Quantum bond vibrations in a C₁₄H₁₂ skeleton with two six-membered rings

In a Su–Schrieffer–Heeger model without Coulomb terms, 14 π electrons in all, each of spin ½, move on 14 carbon atoms, bonded along 1–2–3–4–5–6–7–8–9–10–5, 3–14–13–6, 8–11–12. The one-electron matrix h has −t on each of the 15 bonds, and each t is the coordinate of its own untruncated oscillator, with the potential (t − 1)²/κ and the quantum ω. In units of an unstrained bond's hopping, κ = 1 and ω = 0.2. Enclose the ground energy E, counted from the free oscillators' zero-point energy.

Bounds are rounded outwards (lower ones down, upper ones up), and both terms of a bond's energy are rounded so as to lower it. The tables' gaps come from the printed numbers.

At t = 1, det(x + h) = (x⁷ + x⁶ − 7x⁵ − 5x⁴ + 13x³ + 7x² − 6x − 3)(x⁷ − x⁶ − 7x⁵ + 5x⁴ + 13x³ − 7x² − 6x + 3). The occupied Hückel levels are −2.373, −1.937, −1.498, −1.339, −0.859, −0.777, −0.488, which before rounding give −18.541. A Lewis structure that doubles 1–2, 3–14, 4–5, 6–13, 7–8, 9–10, 11–12, at t = 2, gives E ≤ −7·3 = −21.

At any geometry the electrons' energy is at least −tr|X|, with X = h − μ, and tr|X| ≤ tr(A + XA⁻¹X)/2 for every matrix A > 0. That is quadratic in the t's, so H lies above a set of softened harmonic oscillators. For μ = 0 and a diagonal A, each atom adds −A/2. A bond gains −ct², with c the mean of 1/A on its two atoms, and its ground energy is −c/(1 − κc) + (ω/2)(√(1 − κc) − 1).
A = 2.5, as in McClelland's bound, gives E ≥ −14·1.25 − 15(0.6667 + 0.0226) = −27.8395. Better, take A = 1.9 on the two atoms with one bond, 2.4 on the eight atoms with two bonds and 2.8 on the four atoms with three bonds:
two bonds of type 1–2: c = 215/456, 1 − κc = 241/456, energy −0.8922 − 0.0274
two bonds of type 2–2: c = 5/12, 1 − κc = 7/12, energy −0.7143 − 0.0237
ten bonds of type 2–3: c = 65/168, 1 − κc = 103/168, energy −0.6311 − 0.0217
one bond of type 3–3: c = 5/14, 1 − κc = 9/14, energy −0.5556 − 0.0199
So E ≥ −(2·1.9 + 8·2.4 + 4·2.8)/2 − 2·0.9196 − 2·0.738 − 10·0.6528 − 1·0.5755 = −27.5187.

From above, relaxing the bonds to t = 1 + κp, with p the bond order, moves the levels to −3.75, −3.07, −2.39, −2.21, −1.67, −1.37, −0.99, at an elastic cost of 6.203. From the unrounded levels, that determinant gives E ≤ −24.674, and mixing in states with one phonon and one electron–hole pair gives E ≤ −24.778 (30 ms). The unrounded levels' HOMO–LUMO gap goes from 0.975 to 1.978. The tables give upper minus lower bound relative to the upper bound's gain over Hückel, here 6.237. The choice A = |X|, with μ at the Fermi level, makes the inequality exact at one geometry. At the relaxed one its diagonal is 1.84, 2.26, 2.46, 2.08, 2.48, 2.48, 2.08, 2.46, 2.17, 2.15, 2.26, 1.84, 2.15, 2.17. The first two rows are worked above, and each later bound is a separate certificate with a full matrix A.
A | E ≥ | gap
a number | −27.8395 | 49%
by number of bonds | −27.5187 | 44%
|X| with every t ≈ 1.62 | −26.080 | 21%
|X| at the relaxed geometry | −25.157 | 6.1%
optimized (7 ms) | −25.148 | 5.9%

At the relaxed geometry the comparison potential touches the true one and is convex, so for classical nuclei that geometry is the global minimum (to 10⁻⁶ in energy). The optimized A leaves frequencies of 0.59, 0.60, 0.61, 0.61, 0.62, 0.65, 0.67, 0.69, 0.70, 0.73, 0.74, 0.77, 0.78, 0.79, 0.80 times ω. Against the determinant it loses 0.474, 1.7% of that in the potential's minimum and 98.3% in zero-point energy, while the phonon admixture gains 0.104. Uncertified:
bonds | Hückel p | relaxed t | mean t in the lower bound
1–2, 11–12 | 0.91 | 1.95 | 1.93
2–3, 8–11 | 0.41 | 1.32 | 1.33
3–4, 7–8 | 0.66 | 1.72 | 1.69
3–14, 8–9 | 0.55 | 1.53 | 1.52
4–5, 6–7 | 0.57 | 1.55 | 1.55
5–6 | 0.51 | 1.55 | 1.53
5–10, 6–13 | 0.54 | 1.52 | 1.51
9–10, 13–14 | 0.74 | 1.77 | 1.75

one change | range of relaxed t | E ≥, relaxed A | E ≥, optimized A | E ≤ | gap
ω = 0.03 | as above | −24.747 | −24.747 | −24.691 | 0.91%
ω = 0.3 | as above | −25.397 | −25.378 | −24.824 | 8.8%
ω = 0.5 | as above | −25.879 | −25.829 | −24.908 | 14%
ω = 1 | as above | −27.082 | −26.902 | −25.081 | 28%
κ = 0.1 | 1.04 to 1.09 | −19.215 | −19.214 | −19.163 | 8.2%
κ = 0.2 | 1.08 to 1.18 | −19.884 | −19.883 | −19.786 | 7.8%
κ = 0.3 | 1.11 to 1.28 | −20.549 | −20.547 | −20.408 | 7.4%
κ = 1.2 | 1.36 to 2.14 | −26.464 | −26.454 | −26.033 | 5.6%
κ = 1.5 | 1.42 to 2.44 | −28.423 | −28.410 | −27.920 | 5.2%